Building the Kantorovich potential of five electrons on 9 sites of a square lattice

A finite lattice model has five electrons, at most two per site. The sites are A (2,0), B (3,0), C (0,1), D (1,1), E (2,1), F (3,1), G (1,2), H (2,2), J (3,2):

      A B
  C D E F
    G H J

The Coulomb pair energy 60/r is rounded to w = 60, 42, 30, 27, 21, 20, 19 at squared distances r² = 1, 2, 4, 5, 8, 9, 10. A pair on one site has w = 90. The mean occupations are ρ = A 0.2, B 0.15, C 1.3, D 0.45, E 0.45, F 0.3, G 0.5, H 1.25, J 0.4. A plan is a mixture of configurations (lists of occupied sites) with these means, and V is the least mean repulsion of any plan. No quantum state with these occupations has less.

The pair energies are
   A  B  C  D  E  F  G  H  J
A 90 60 27 42 60 42 27 30 27
B    90 19 27 42 60 21 27 30
C       90 60 30 20 42 27 19
D          90 60 30 60 42 27
E             90 60 42 60 42
F                90 27 42 60
G                   90 60 30
H                      90 60
J                         90

Given any potential u on the sites, call a configuration's repulsion minus its sum of u its net energy. If c is the lowest of the 882 net energies, averaging gives V ≥ c + Σ u_i ρ_i. Start from the Hartree potential Σ_j w_ij ρ_j, rounded: u = A 182, B 156, C 234, D 260, E 256, F 201, G 249, H 270, J 210. The lowest is CDFHH, with c = 422 − 234 − 260 − 201 − 270 − 270 = −813, so V ≥ −813 + 1202.5 = 389.5.

If every lowest configuration has at most k electrons in a set S, but ρ(S) > k, raising u on S by δ gains δ(ρ(S) − k), until a fuller configuration ties. Each step scans many sets for an S with a large gain. It lists the configurations that are lowest, then one that ties with them soonest and its present net energy.
1. S = ABC has ρ = 1.65 but gets 1 from CDFHH. BCDHH has 2 there, at 388 − 156 − 234 − 260 − 270 − 270 = −802, so δ = 11. Now u = (193, 167, 245, 260, 256, 201, 249, 270, 210), c = −824, V ≥ 396.65.
2. S = G has ρ = 0.5 but gets none from BCDHH, CDFHH. CCEGJ has 1 there, at 386 − 245 − 245 − 256 − 249 − 210 = −819, so δ = 5. Now u = (193, 167, 245, 260, 256, 201, 254, 270, 210), c = −824, V ≥ 399.15.
3. S = ACDEGH has ρ = 4.15 but gets 4 from BCDHH, CCEGJ, CDFHH. ACCHH has 5 there, at 402 − 193 − 245 − 245 − 270 − 270 = −821, so δ = 3. Now u = (196, 167, 248, 263, 259, 201, 257, 273, 210), c = −836, V ≥ 399.6.
4. S = ABEFGHJ has ρ = 3.25 but gets 3 from ACCHH, ACDHH, BCDHH, CCEGJ, CDFHH. ACGHJ has 4 there, at 349 − 196 − 248 − 257 − 273 − 210 = −835, so δ = 1. Now u = (197, 168, 248, 263, 260, 202, 258, 274, 211), c = −839, V ≥ 399.85.
5. S = ABEF has ρ = 1.1 but gets 1 from ACCHH, ACDHH, ACGHJ, BCDHH, CCEGJ, CDFHH, CEGHJ. BCEGH has 2 there, at 370 − 168 − 248 − 260 − 258 − 274 = −838, so δ = 1. Now u = (198, 169, 248, 263, 261, 203, 258, 274, 211), c = −840, V ≥ 399.95.

The lowest configurations can now be mixed into ρ, and such a plan attains the bound:
probability | configuration | repulsion | sum of u
0.3 | CDFHH | 60 + 20 + 27 + 27 + 30 + 42 + 42 + 42 + 42 + 90 = 422 | 1262
0.25 | CCEGJ | 90 + 30 + 42 + 19 + 30 + 42 + 19 + 42 + 42 + 30 = 386 | 1226
0.1 | ACDHH | 27 + 42 + 30 + 30 + 60 + 27 + 27 + 42 + 42 + 90 = 417 | 1257
0.1 | BCEGH | 19 + 42 + 21 + 27 + 30 + 42 + 27 + 42 + 60 + 60 = 370 | 1210
0.1 | CEGHJ | 30 + 42 + 27 + 19 + 42 + 60 + 42 + 60 + 30 + 60 = 412 | 1252
0.05 | ACCHH | 27 + 27 + 30 + 30 + 90 + 27 + 27 + 27 + 27 + 90 = 402 | 1242
0.05 | ACGHJ | 27 + 27 + 30 + 27 + 42 + 27 + 19 + 60 + 30 + 60 = 349 | 1189
0.05 | BCDHH | 19 + 27 + 27 + 27 + 60 + 27 + 27 + 42 + 42 + 90 = 388 | 1228
Hence V = 0.3·422 + 0.25·386 + 0.1·417 + 0.1·370 + 0.1·412 + 0.05·402 + 0.05·349 + 0.05·388 = 399.95, which is 201.38 below the mean field, ½Σ_ij w_ij ρ_i ρ_j = 601.33. Relative to that 201.38, the gap was 5.2% initially, 1.6% after step 1, 0.17% after step 3 and 0.050% after step 4.